Ground-state bootstrap of a circuit of four Josephson junctions on three islands

Superconducting islands 1, 2 and 3 and the ground, 0, are joined by the junctions 1–0, 1–2 (flux phase π), 2–0 (area 0.5) and 2–3. A junction of the default area, 1, has capacitance C and Josephson energy 1, in units of e²/2C. A further capacitance 2C joins each of 1–0, 2–0 and 3–0. H = 4nᵀc⁻¹n + V, where c is the capacitance matrix in units of C, nⱼ = −i ∂/∂φⱼ counts Cooper pairs, with no cut-off, and
  V = −cos φ₁ − 0.5 cos φ₂ + cos(φ₁ − φ₂) − cos(φ₂ − φ₃).
Bound the ground energy E₀ on both sides.

Bounds, including derived ones, are rounded outwards (lower ones down, upper ones up). Gaps and growth factors come from the printed numbers.

Here c = [4, −1, 0; −1, 4.5, −1; 0, −1, 3], so the charging energy is (50n₁² + 24n₁n₂ + 8n₁n₃ + 48n₂² + 32n₂n₃ + 68n₃²)/47. The ground state is invariant under (φ₁, φ₂, φ₃) → (−φ₁, −φ₂, −φ₃). For an angle θ, write i[H, θ] = 2κm with [θ, m] = i, and V′ = i[m, V]. The stationarity of m sin tθ is the recursion 2κt⟨m cos tθ m⟩ = ⟨V′ sin tθ⟩ − ½κt³⟨cos tθ⟩. For instance, at t = 1:
  θ = φ₁: κ = 50/47, m = n₁ + 0.24n₂ + 0.08n₃, V′ = sin φ₁ + 0.12 sin φ₂ − 0.76 sin(φ₁ − φ₂) + 0.16 sin(φ₂ − φ₃)
    ⟨m cos θ m⟩ = (1175 − 1250⟨cos φ₁⟩ − 893⟨cos φ₂⟩ − 1175⟨cos 2φ₁⟩ − 141⟨cos(φ₁ + φ₂)⟩ + 141⟨cos(φ₁ − φ₂)⟩ + 893⟨cos(2φ₁ − φ₂)⟩ − 188⟨cos(φ₁ + φ₂ − φ₃)⟩ + 188⟨cos(φ₁ − φ₂ + φ₃)⟩)/5000
  θ = φ₁ − φ₂: κ = 74/47, m = (19n₁ − 18n₂ − 6n₃)/37, V′ = (19 sin φ₁ − 9 sin φ₂ − 37 sin(φ₁ − φ₂) − 12 sin(φ₂ − φ₃))/37
    ⟨m cos θ m⟩ = (−1739 + 423⟨cos φ₁⟩ + 893⟨cos φ₂⟩ + 564⟨cos(φ₁ − φ₃)⟩ − 2738⟨cos(φ₁ − φ₂)⟩ − 893⟨cos(2φ₁ − φ₂)⟩ − 423⟨cos(φ₁ − 2φ₂)⟩ + 1739⟨cos(2φ₁ − 2φ₂)⟩ − 564⟨cos(φ₁ − 2φ₂ + φ₃)⟩)/10952

For a real periodic F, H is the local energy ε = (H exp F)/exp F plus a positive form in the operators ∂ⱼ − ∂ⱼF. Take
  F = 0.45 cos φ₁ + 0.18 cos φ₂ − 0.37 cos(φ₁ − φ₂) + 0.37 cos(φ₂ − φ₃)
  ∂₁F = −0.45 sin φ₁ + 0.37 sin(φ₁ − φ₂)
  ∂₂F = −0.18 sin φ₂ − 0.37 sin(φ₁ − φ₂) − 0.37 sin(φ₂ − φ₃)
  ∂₃F = 0.37 sin(φ₂ − φ₃)
  ε = (−166552 − 221024 cos φ₁ − 85330 cos φ₂ − 21312 cos φ₃ + 50625 cos 2φ₁ + 9720 cos(φ₁ + φ₂) + 32856 cos(φ₁ − φ₃) + 186480 cos(φ₁ − φ₂) + 7776 cos 2φ₂ − 159200 cos(φ₂ − φ₃) − 63270 cos(2φ₁ − φ₂) + 13320 cos(φ₁ + φ₂ − φ₃) − 13320 cos(φ₁ − φ₂ + φ₃) − 23976 cos(φ₁ − 2φ₂) + 21312 cos(2φ₂ − φ₃) + 50653 cos(2φ₁ − 2φ₂) − 32856 cos(φ₁ − 2φ₂ + φ₃) + 57498 cos(2φ₂ − 2φ₃))/470000
A sum of squares proves ε ≥ −1.12, so E₀ ≥ −1.12.

At level L, an operator O combines products of up to L of V's exponentials, and of up to L − 1 with one nⱼ. Every state has ⟨O†O⟩ ≥ 0, and the ground state is stationary and has ⟨O†[H, O]⟩ ≥ 0 too. The least and greatest ⟨H⟩ that they allow bound E₀, by exactly checked semidefinite duals. The gap is from the lower bound to the best trial energy, relative to the energy gained from V, −E₀ ≈ 0.780.

L | operators | lower, from ⟨O†O⟩ alone | lower | upper | gap | seconds
1 | 12 | −1.055 | −0.918 | none | 0.18 | 0.1
2 | 62 | −0.800 | −0.7823 | 0.105 | 0.0026 | 7

Trial states give E₀ ≤ −0.386 (a product state) and E₀ ≤ −0.7803 (all |nⱼ| ≤ 9). The bootstrap's upper bound can't pass about −0.56, the ground energy with n shifted by (0, 0, 0.5), whose commutators are the same. With constraints left out at level 2:

restriction | lower | distance from the best trial energy grows by
only multiples of one term's angle | −0.7858 | ×2.8
⟨O†[H, O]⟩ ≥ 0 only at level 1, stationarity kept | −0.798 | ×8.9
no product of two exponentials | −0.810 | ×15
no new operator uses φ₂ | −0.7849 | ×2.3
no new operator uses φ₂ − φ₃ | −0.829 | ×24

The constraints bound other means too. The last two columns are uncertified.

mean of | certified at level 2, with ⟨H⟩ ≤ the trial energy | an optimum of ⟨O†O⟩ ≥ 0 at level 1 | product state
cos φ₁ | [0.489, 0.542] | 0.55 | 0.66
cos(φ₁ − φ₂) | [−0.402, −0.350] | −0.46 | −0.22
cos φ₂ | [−0.137, −0.072] | −0.095 | −0.31
cos(φ₂ − φ₃) | [0.441, 0.481] | 0.55 | 0.084
n₁² | [0.238, 0.275] | 0.22 | 0.29
n₁n₂ | [−0.097, −0.076] | −0.086 | 0 within 10⁻⁴
n₃² | [0.109, 0.133] | 0.11 | 0.028

The mean of −0.5 cos φ₂ is provably positive, so that term is frustrated. O = 0.7 sin φ₁ − sin φ₂ + 0.3 sin(φ₁ − φ₂) − 0.1 sin(φ₂ − φ₃) has zero mean, ⟨O[H, O]⟩ ≤ 0.995 and ⟨O²⟩ ≥ 1.206, so E₁ − E₀ ≤ 0.826 (diagonalization gives 0.681). With a flux phase of 0 on junction 1–2 instead, level 2 and a trial state put E₀ in [−1.2249, −1.2189], lower by at least 0.436. Second-order perturbation theory gives −1.190, which is provably too low.